Bound states of a network with five attractive vertices and two leads

The wires are AB, AD, AF, BC, BE, CD, CE, DF of length 1. Half-infinite leads start at B and F. A continuous ψ has the energy ∫ψ′² + Σαψ(vertex)², with α = −1 at A, B, D, E and F; α = 0 at C. Count the levels λ = −κ² below the continuum, and bound them.

Bounds on λ and κ are rounded outwards (lower ones down, upper ones up), and for the supersolution κ coth κℓ is rounded down and κ/sinh κℓ up. Percentages and factors come from the printed bounds, and are rounded up.

For given vertex values, named after the vertices, the least energy is approached with ψ linear on the wires and nearly constant on the leads:

2A² + 2B² + 3C² + 2D² + E² + F² − 2AB − 2AD − 2AF − 2BC − 2BE − 2CD − 2CE − 2DF
= (E − B − C)² + (B − A − 2C)² − 2(C + A + D/2)² + 3(A − F/3)² + (5/2)(D − 2F/5)² + (4/15)F².

With one negative square, there is exactly one negative level.

Cutting every wire at its midpoint lowers all levels, and forcing ψ = 0 at a vertex's neighbours raises the lowest. Either way, each attractive vertex is left at the centre of a star, whose κ solves one equation.

vertex | cut star | pinned star
A, D | κ[3 tanh(κ/2)] = 1, κ ≤ 0.84 | unbound: Σ1/ℓ = 3 ≥ 1
B | κ[1 + 3 tanh(κ/2)] = 1, κ ≤ 0.553 | unbound: Σ1/ℓ = 3 ≥ 1
E | κ[2 tanh(κ/2)] = 1, κ ≤ 1.044 | unbound: Σ1/ℓ = 2 ≥ 1
F | κ[1 + 2 tanh(κ/2)] = 1, κ ≤ 0.624 | unbound: Σ1/ℓ = 2 ≥ 1

So λ₁ ≥ −1.09. No pinned star binds, though the network does.

For given vertex values, the least energy plus κ²∫ψ² is a quadratic form. Its matrix Q has the diagonal α + κ×(leads) + Σκ coth κℓ and the off-diagonals −κ/sinh κℓ. At κ = 0.72, (κ coth κℓ, κ/sinh κℓ) is (1.167, 0.919) for ℓ = 1. Rounded down and applied to (47, 39, 36, 46, 52, 42), Q gives

A: 2.501×47 − 0.919×(39 + 46 + 42) = 0.834
B: 3.221×39 − 0.919×(47 + 36 + 52) = 1.554
C: 3.501×36 − 0.919×(39 + 46 + 52) = 0.133
D: 2.501×46 − 0.919×(47 + 36 + 42) = 0.171
E: 1.334×52 − 0.919×(39 + 36) = 0.443
F: 2.054×42 − 0.919×(47 + 46) = 0.801

Such a positive vector with no negative row (a supersolution) makes Q positive semidefinite, so λ₁ ≥ −0.5184. In general Q has one negative pivot for each level below −κ². Take the pivots from A to F.

At κ = 0.712 they are 2.49, 2.86, 3.19, 1.78, 0.427, 3.7×10⁻⁵, and at 0.711 the negative one is F's −0.013, so −0.5070 ≤ λ₁ ≤ −0.5055.

Against that upper bound, κ² of the deepest cut star overstates the binding energy by at most a factor of 2.2, and the supersolution, with κ set just above the numerical ground state's, overstates it by at most 2.6%.

With R the inverse of the zero-energy form's matrix, changing one α by −1/Rᵥᵥ makes that form singular, and a level passes through zero.

vertex | α | Rᵥᵥ | the count becomes
A | −1 | 3/4 | 2 for α < −7/3
B | −1 | 7/4 | 2 for α < −11/7 ≈ −1.57
C | 0 | 1 | 2 for α < −1
D | −1 | 1 | 2 for α < −2
E | −1 | 23/4 | 2 for α < −27/23 ≈ −1.17
F | −1 | 15/4 | 2 for α < −19/15 ≈ −1.27